Bottom of the lowest band, from local energies, in an orthorhombic lattice with space group Pcc2

A particle in the infinite continuum has H = −∇² + V, where

V = 0.6 C₁ + 0.5 C₂ + 0.8 C₃ − 0.5 C₄
C₁ = cos x
C₂ = cos y
C₃ = sin x sin y cos z
C₄ = sin 2x sin y sin z

The coordinates are the phases bᵢ·r of the cell's reciprocal basis, so ∇² = ∂x² + 1.5∂y² + 2∂z², with energies in units of ħ²b₁²/2m. Reciprocal vectors G = (h, j, l) have integer entries, and |G|² = h² + 1.5j² + 2l². Bound the least energy E₀, which is measured from V's mean.

Bounds are rounded outwards (lower ones down, upper ones up). Percentages come from the printed numbers.

Term by term V ≥ −(0.6×1 + 0.5×1 + 0.8×1 + 0.5×1) = −2.4, and subdividing the cell proves V ≥ v = −1.34. To improve on E₀ ≥ −1.34, write H = (∇ + ∇S)†·(∇ + ∇S) + ε, with S real and periodic. Here ε = V + ∇²S − |∇S|² is the local energy of exp(−S). The first term is nonnegative and annihilates exp(−S), so min ε ≤ E₀ ≤ max ε (Barta).

Build S from C₁, C₂, C₃ and C₄. Each symmetrized wave C below has −∇²C = tC, so its coefficient in ∇Cᵢ·∇Cⱼ is that in CᵢCⱼ times (tᵢ + tⱼ − t)/2.

wave | t | size at most
C₁ | 1 | 1
C₂ | 1.5 | 1
C₃ | 4.5 | 1
C₄ | 7.5 | 1
C₅ = cos x cos y | 2.5 | 1
C₆ = cos 2x | 4 | 1
C₇ = sin x sin y sin z | 4.5 | 1
C₈ = cos 2y | 6 | 1
C₉ = sin 2x sin y cos z | 7.5 | 1
C₁₀ = cos 2z | 8 | 1
C₁₁ = sin x sin 2y cos z | 9 | 1
C₁₂ = cos x sin 2z | 9 | 1
C₁₃ = cos 2x cos 2y | 10 | 1
C₁₄ = sin 2x sin 2y sin z | 12 | 1
C₁₅ = cos 2x cos 2z | 12 | 1
C₁₆ = sin 3x sin y sin z | 12.5 | 1
C₁₇ = cos 2y cos 2z | 14 | 1
C₁₈ = cos x cos 2y sin 2z | 15 | 1
C₁₉ = cos 4x | 16 | 1
C₂₀ = cos 3x sin 2z | 17 | 1
C₂₁ = cos 2x cos 2y cos 2z | 18 | 1
C₂₂ = cos 4x cos 2y | 22 | 1
C₂₃ = cos 3x cos 2y sin 2z | 23 | 1
C₂₄ = cos 4x cos 2z | 24 | 1
C₂₅ = cos 4x cos 2y cos 2z | 30 | 1

C₁² = 1/2 + (1/2) C₆, so |∇C₁|² = 1/2 − (1/2) C₆
C₁C₂ = C₅, so ∇C₁·∇C₂ = 0
C₁C₃ = (1/2) C₉, so ∇C₁·∇C₃ = −(1/2) C₉
C₁C₄ = (1/2) C₇ + (1/2) C₁₆, so ∇C₁·∇C₄ = C₇ − C₁₆
C₂² = 1/2 + (1/2) C₈, so |∇C₂|² = 3/4 − (3/4) C₈
C₂C₃ = (1/2) C₁₁, so ∇C₂·∇C₃ = −(3/4) C₁₁
C₂C₄ = (1/2) C₁₄, so ∇C₂·∇C₄ = −(3/4) C₁₄
C₃² = 1/8 − (1/8) C₆ − (1/8) C₈ + (1/8) C₁₀ + (1/8) C₁₃ − (1/8) C₁₅ − (1/8) C₁₇ + (1/8) C₂₁, so |∇C₃|² = 9/16 − (5/16) C₆ − (3/16) C₈ + (1/16) C₁₀ − (1/16) C₁₃ + (3/16) C₁₅ + (5/16) C₁₇ − (9/16) C₂₁
C₃C₄ = (1/8) C₁₂ − (1/8) C₁₈ − (1/8) C₂₀ + (1/8) C₂₃, so ∇C₃·∇C₄ = (3/16) C₁₂ + (3/16) C₁₈ + (5/16) C₂₀ − (11/16) C₂₃
C₄² = 1/8 − (1/8) C₈ − (1/8) C₁₀ + (1/8) C₁₇ − (1/8) C₁₉ + (1/8) C₂₂ + (1/8) C₂₄ − (1/8) C₂₅, so |∇C₄|² = 15/16 − (9/16) C₈ − (7/16) C₁₀ + (1/16) C₁₇ + (1/16) C₁₉ − (7/16) C₂₂ − (9/16) C₂₄ + (15/16) C₂₅

For S = s₁C₁ + s₂C₂ + s₃C₃ + s₄C₄, ε has mean −0.5 s₁² − 0.75 s₂² − 0.5625 s₃² − 0.9375 s₄², and its terms include C₁ times 0.6 − s₁, C₂ times 0.5 − 1.5 s₂, C₃ times 0.8 − 4.5 s₃ and C₄ times −0.5 − 7.5 s₄.

The coefficients 0.6, 1/3, 8/45 and −1/15 would make ∇²S cancel V. Tuned for a term-by-term estimate, S = 0.28 C₁ + 0.33 C₂ + 0.18 C₃ − 0.066 C₄ gives
ε = −0.14318375 + 0.32 C₁ + 0.005 C₂ − 0.01 C₃ − 0.005 C₄ + 0.049325 C₆ + 0.03696 C₇ + 0.09020025 C₈ + 0.0504 C₉ − 0.00011925 C₁₀ + 0.0891 C₁₁ + 0.004455 C₁₂ + 0.002025 C₁₃ − 0.03267 C₁₄ − 0.006075 C₁₅ − 0.03696 C₁₆ − 0.01039725 C₁₇ + 0.004455 C₁₈ − 0.00027225 C₁₉ + 0.007425 C₂₀ + 0.018225 C₂₁ + 0.00190575 C₂₂ − 0.016335 C₂₃ + 0.00245025 C₂₄ − 0.00408375 C₂₅.
The waves add up to at most 0.8039 in size, so E₀ ≥ −0.948.

Tuned for the true minimum, S = 0.35 C₁ + 0.24 C₂ + 0.15 C₃ − 0.063 C₄ gives
ε = −0.1208271875 + 0.25 C₁ + 0.14 C₂ + 0.125 C₃ − 0.0275 C₄ + 0.06828125 C₆ + 0.0441 C₇ + 0.0496513125 C₈ + 0.0525 C₉ + 0.0003301875 C₁₀ + 0.054 C₁₁ + 0.00354375 C₁₂ + 0.00140625 C₁₃ − 0.02268 C₁₄ − 0.00421875 C₁₅ − 0.0441 C₁₆ − 0.0072793125 C₁₇ + 0.00354375 C₁₈ − 0.0002480625 C₁₉ + 0.00590625 C₂₀ + 0.01265625 C₂₁ + 0.0017364375 C₂₂ − 0.01299375 C₂₃ + 0.0022325625 C₂₄ − 0.0037209375 C₂₅.
At (π, π, 0), ε ≈ −0.390, and subdivision proves −0.431 ≤ ε ≤ 0.40 everywhere.

Since min ε is concave in S, it can be maximized numerically, and then proved by subdivision. The listed waves join S in order of their terms' sizes in the last ε above. The shortfall is measured from the upper end of −0.256793 ≤ E₀ ≤ −0.256792, which Ritz's method and a Schur complement give in 401 fully symmetric functions (the ground state is positive, so it has that symmetry).

waves in S | rounded coefficients of C₁, C₂, C₃, C₄ | E₀ ≥ | relative shortfall | time
C₁, C₂, C₃ and C₄ | 0.35, 0.25, 0.15, −0.063 | −0.431 | 68% | 0.2 s
+ C₆, C₁₁ | 0.50, 0.25, 0.16, −0.053 | −0.401 | 56% | 0.3 s
+ C₇, C₈, C₉ | 0.48, 0.31, 0.17, −0.057 | −0.320 | 25% | 0.8 s
+ C₁₄, C₁₆, C₁₇, C₂₁, C₂₃ | 0.51, 0.31, 0.17, −0.061 | −0.298 | 16% | 1.3 s
+ C₅, C₁₀, C₁₂, C₁₃, C₁₅, C₁₈, C₁₉, C₂₀, C₂₂, C₂₄, C₂₅ | 0.51, 0.31, 0.17, −0.063 | −0.285 | 11% | 0.8 s

Second-order perturbation theory gives −0.6²×(1/2)/1 − 0.5²×(1/2)/1.5 − 0.8²×(1/8)/4.5 − 0.5²×(1/8)/7.5 ≈ −0.2853, which is provably too low, by about 11% of |E₀|.

Scale V by λ, and compare the first row's bound and relative shortfall with those of the Schur complement on the 12 functions of least t, which lowers λV among the rest to a floor proved afresh for each λ. Barta's bounds use the unrounded coefficients.

λ | E₀ at most | floor of λV | rounded coefficients in S | Barta | Schur
0.25 | −0.01768902 | −0.333 | 0.13, 0.080, 0.043, −0.017 | −0.0414 (134%) | −0.01768914 (0.00068%)
1 | −0.256792 | −1.34 | 0.35, 0.25, 0.15, −0.063 | −0.431 (68%) | −0.256878 (0.033%)
4 | −2.416 | −5.33 | 0.73, 0.55, 0.44, −0.21 | −2.92 (21%) | −2.441 (1.0%)
16 | −13.9 | −21.4 | 1.3, 1.0, 1.1, −0.66 | −15.3 (10%) | −16.8 (21%)

Barta's bound is the higher only at λ = 16.